Deep tunnelling of CD₃ in 2-methyl-1,3-dioxane

The CD₃ group of 2-methyl-1,3-dioxane (SMILES CC1OCCCO1), in one puckered conformation, turns about its C–C bond. In cm⁻¹, on 2π-periodic functions,

H = −2.76 d²/dφ² + V, V = 954(1 − cos 3φ)/2 − 2(1 − cos 6φ)/2.

V was fitted to MP2/def2-TZVP energies along a relaxed scan, and F = 2.76 comes from the reduced moment of inertia; the rounded numbers define H.

The ground state, of energy E₀, has period 2π/3. The lowest level whose state gains a phase exp(2πi/3) over that angle lies higher by δ. Bound δ without subtracting two energies. All claims are about this model, not about experiment.

Bounds on E₀, δ and the integrals M and R are rounded outwards (lower ones down, upper ones up), but the tabulated q± and ψ± to the nearest. Ratios, percentages and bounds on δ come from the printed numbers.

Put θ = 3φ, let ψ be the ground state, and write M = ∫ψ² dθ and R = ∫ψ⁻² dθ over one period. Write the other state as fψ, with f(θ + 2π) = exp(2πi/3)f(θ). Then δ = min 24.84∫ψ²|f′|²/∫ψ²|f|². Over any period f changes by √3|f|, so by Cauchy–Schwarz 3|f|² ≤ R∫ψ²|f′|², and δ ≥ 74.52/(MR). Since 4·2 < 954, V rises all the way from θ = 0 to π, and ψ falls. Now try f = 1 + (exp(2πi/3) − 1)t, with t(θ) = R⁻¹∫₀^θ ψ⁻². It has |f|² = 1 − 3t(1 − t), and ψ²t ≤ θ/R up to π, so ∫ψ²|f|² ≥ M − 3π²/R and δ ≤ 74.52/(MR − 3π²).

A rough E₀ is enough. With c = cos θ, exp(2.96c) has local energy 257.3619 − 403.4736c + 219.6381c² ≥ 72, which is Barta's lower bound. The state cos^12(θ/2) has ⟨c⟩ = 12/13 and energy 24.84·12²/92 + 954/26 − 2·25/(13·14) ≈ 38.88 + 36.69 − 0.27. So 72 ≤ E₀ ≤ 75.3.

Start at the barrier top with ψ = 1, ψ′ = 0, and follow ψ″ = qψ, q = (V − E₀)/24.84, into the well. By Sturm's comparison a larger q makes ψ larger. On 6 steps of 30°, use q₊ = (max V − 72)/24.84 or q₋ = (min V − 75.3)/24.84, with values of ψ± at each step's end:

θ | V | q₋ | q₊ | ψ₋ | ψ₊
180° to 150° | 954.0 to 889.6 | 32.78 | 35.51 | 10.0 | 11.3
150° to 120° | 889.6 to 714.0 | 25.71 | 32.91 | 152 | 233
120° to 90° | 714.0 to 475.0 | 16.09 | 25.85 | 1400 | 3550
90° to 60° | 475.0 to 237.0 | 6.510 | 16.22 | 6760 | 33000
60° to 30° | 237.0 to 63.4 | −0.4788 | 6.643 | 15400 | 161000
30° to 0° | 63.4 to 0.0 | −3.031 | −0.3460 | held | 374000

The first entries are cosh(5.726π/6) and cosh(5.959π/6). ψ₋ is held constant from the step on which it would turn down, since the true ψ keeps rising. Integrating exactly, M ≤ 2∫ψ₊² ≤ 8.92×10¹⁰ and R ≤ 2∫ψ₋⁻² ≤ 0.350, which already proves δ ≥ 2.38×10⁻⁹ cm⁻¹. The table refines the steps, and its starred rows use 75.097 ≤ E₀ ≤ 75.099, from 13 plane waves and a Schur complement.

steps | M | R | δ | upper/lower | time
6 | [4.04×10⁸, 8.92×10¹⁰] | [0.335, 0.350] | [2.38×10⁻⁹, 5.51×10⁻⁷] | 230 | 1 ms
20 | [3.18×10⁹, 1.69×10¹⁰] | [0.3359, 0.3382] | [1.30×10⁻⁸, 6.98×10⁻⁸] | 5.4 | 2 ms
100 | [6.04×10⁹, 9.12×10⁹] | [0.33618, 0.33707] | [2.42×10⁻⁸, 3.67×10⁻⁸] | 1.52 | 9 ms
500 | [6.85×10⁹, 8.05×10⁹] | [0.33626, 0.33696] | [2.74×10⁻⁸, 3.24×10⁻⁸] | 1.18 | 40 ms
2500 | [7.02×10⁹, 7.86×10⁹] | [0.33628, 0.33694] | [2.81×10⁻⁸, 3.16×10⁻⁸] | 1.12 | 200 ms
2500* | [7.067×10⁹, 7.157×10⁹] | [0.336883, 0.336894] | [3.090×10⁻⁸, 3.131×10⁻⁸] | 1.013 | 200 ms
20000* | [7.105×10⁹, 7.118×10⁹] | [0.3368874, 0.3368891] | [3.1076×10⁻⁸, 3.1134×10⁻⁸] | 1.0019 | 1.3 s

At 2500 steps the rough E₀ accounts for 89% of ln(upper/lower). In the end E₀ is known to 0.002 cm⁻¹ and δ to 5.8×10⁻¹¹, or 0.19% of itself; subtraction would need both levels to 13 digits (uncertified, it gives 3.1104×10⁻⁸). Half a tunnelling period of the CD₃ group in 2-methyl-1,3-dioxane is about 0.00054 s. Mathieu's deep-well formula 149.04·√(2/π)·s^(3/4)·exp(−4√s), with s = 954/24.84 ≈ 38.4058 and the term −2(1 − cos 6φ)/2 ignored, gives 3.15×10⁻⁸, or 1.01 times the lower bound.

Gaps and ratios use the printed bounds unless stated. Intermediate decimals and uncertified values are each rounded from full precision. The final bounds are the row with 20000 steps, and the worked staircase is the first row.